Completing the square for HeH₂³⁺ as a bent triatomic

Nuclei 1–3, of charges 2, 1, 1, are fixed in the xy plane with R₁₂ = 2, R₂₃ = 2 and an angle of 45° at 2, which the x axis bisects. An electron in ℝ³, at distances r₁, r₂, r₃ from them, has H = −½Δ − 2/r₁ − 1/r₂ − 1/r₃ in atomic units. We bound its ground energy E from below by an inequality that holds point by point.

Bounds are rounded outwards (lower ones down, upper ones up), and the proved floor on W also leaves a small margin. Gaps, and the percentages of them closed, come from the printed numbers.

For any real vector field F, ‖∇ψ + Fψ‖² ≥ 0 shows that E is at least the infimum of W = V + ½div F − ½|F|², V being H's potential. With unit vectors uᵢ pointing away from the nuclei, div uᵢ = 2/rᵢ. So F = 2u₁ + u₂ + u₃ cancels V exactly, but reaches |F| = 4 far away and proves only E ≥ −8.

The point group is Cs, and no two sites are equivalent. The distances are
site | to 1 | to 2 | to 3
1 | 0 | 2 | 1.53
2 | 2 | 0 | 2
3 | 1.53 | 2 | 0

Keep those cusps but let F = Σ fᵢuᵢ weaken with tᵢ = rᵢ/(rᵢ + 1.5). Then V + ½div F = Σ [(fᵢ − Zᵢ)/rᵢ + ½uᵢ·∇fᵢ], Zᵢ being the charges. Tuning the coefficients, and then searching among round ones nearby, gives
f₁ = 2 − 3t₁ − 1.5t₁² + 2.5t₁t₂ + 3.5t₁t₃,
f₂ = 1 − t₂ − 1.5t₂² + 0.5t₂t₁ + 0.5t₂t₃,
f₃ = 1 − 1.5t₃ − 1.5t₃² + 0.5t₃t₁ + t₃t₂.
Far away every t is 1, so Σ fᵢ = 3.5 + (−0.5) + (−0.5) = 2.5 and W = −3.125. At some nearer points, in floating point, with W from the two rounded columns before it:
point | all tᵢ | all fᵢ | V + ½div F | ½F² | W
centroid | 0.40 0.45 0.40 | 1.57 0.42 0.43 | −2.298 | 0.743 | −3.041
midway 1–3 | 0.34 0.55 0.34 | 1.68 0.18 0.57 | −2.256 | 0.638 | −2.894
midway 1–2 | 0.40 0.40 0.50 | 1.65 0.54 0.19 | −2.072 | 0.697 | −2.769
midway 2–3 | 0.50 0.40 0.40 | 1.33 0.54 0.42 | −2.182 | 0.852 | −3.034
1.5 beyond 1, seen from the centroid | 0.50 0.69 0.66 | 2.14 −0.01 −0.01 | −0.593 | 2.240 | −2.833
At a nucleus W stays finite, but can depend on the direction of approach: −3.17 ± 0.25 at 1, −2.63 ± 0.33 at 2 and −3.14 ± 0.23 at 3. The lowest value that a search finds is −3.478, at the distances 0.51, 2.0, 1.6 from the nuclei. Points prove nothing between them, so interval arithmetic covers space, up to symmetry, with about 20000 boxes, and proves W ≥ −3.49 in all of them and beyond. Hence E ≥ −3.49.

W is concave in the coefficients, so tuning them is a convex problem. The proved floors below come from unrounded coefficients, tuned with a penalty on their size and a margin far away to spare boxes; the last column is the optimum without those, on sample points and uncertified. If ten million boxes give no proof, the penalty is raised, and the table counts only the last try. Gaps are measured from the top of −3.207 ≤ E ≤ −3.192, which 13 Sturmian shells give in 1.7 s.
terms in fᵢ | coefficients | E ≥ | gap/(−E) | boxes | time | optimum
tᵢ | 3 | −5.28 | 65% | 2000 | 0.1 s | −5.25
up to tᵢ² | 6 | −4.37 | 37% | 8000 | 0.2 s | −4.30
up to tᵢ⁴ | 12 | −3.56 | 12% | 70000 | 0.3 s | −3.55
up to tᵢ², tᵢtⱼ | 12 | −3.47 | 8.7% | 20000 | 0.8 s | −3.45
up to tᵢ³, tᵢtⱼ | 15 | −3.36 | 5.3% | 40000 | 0.9 s | −3.34
up to tᵢ⁴, tᵢtⱼ, tᵢ²tⱼ, tᵢtⱼ² | 30 | −3.219 | 0.85% | 2000000 | 3.9 s | −3.217

From the optimum −4.30, two more powers of tᵢ close 68% of the gap, and the products tᵢtⱼ instead close 77%. Leaving out one product lowers the optimum −3.45 to −3.65 for t₁t₃ (1.53 apart), but widens the fourth row's optimal gap by under a fifth for t₁t₂ (2 apart) or t₂t₃ (2 apart).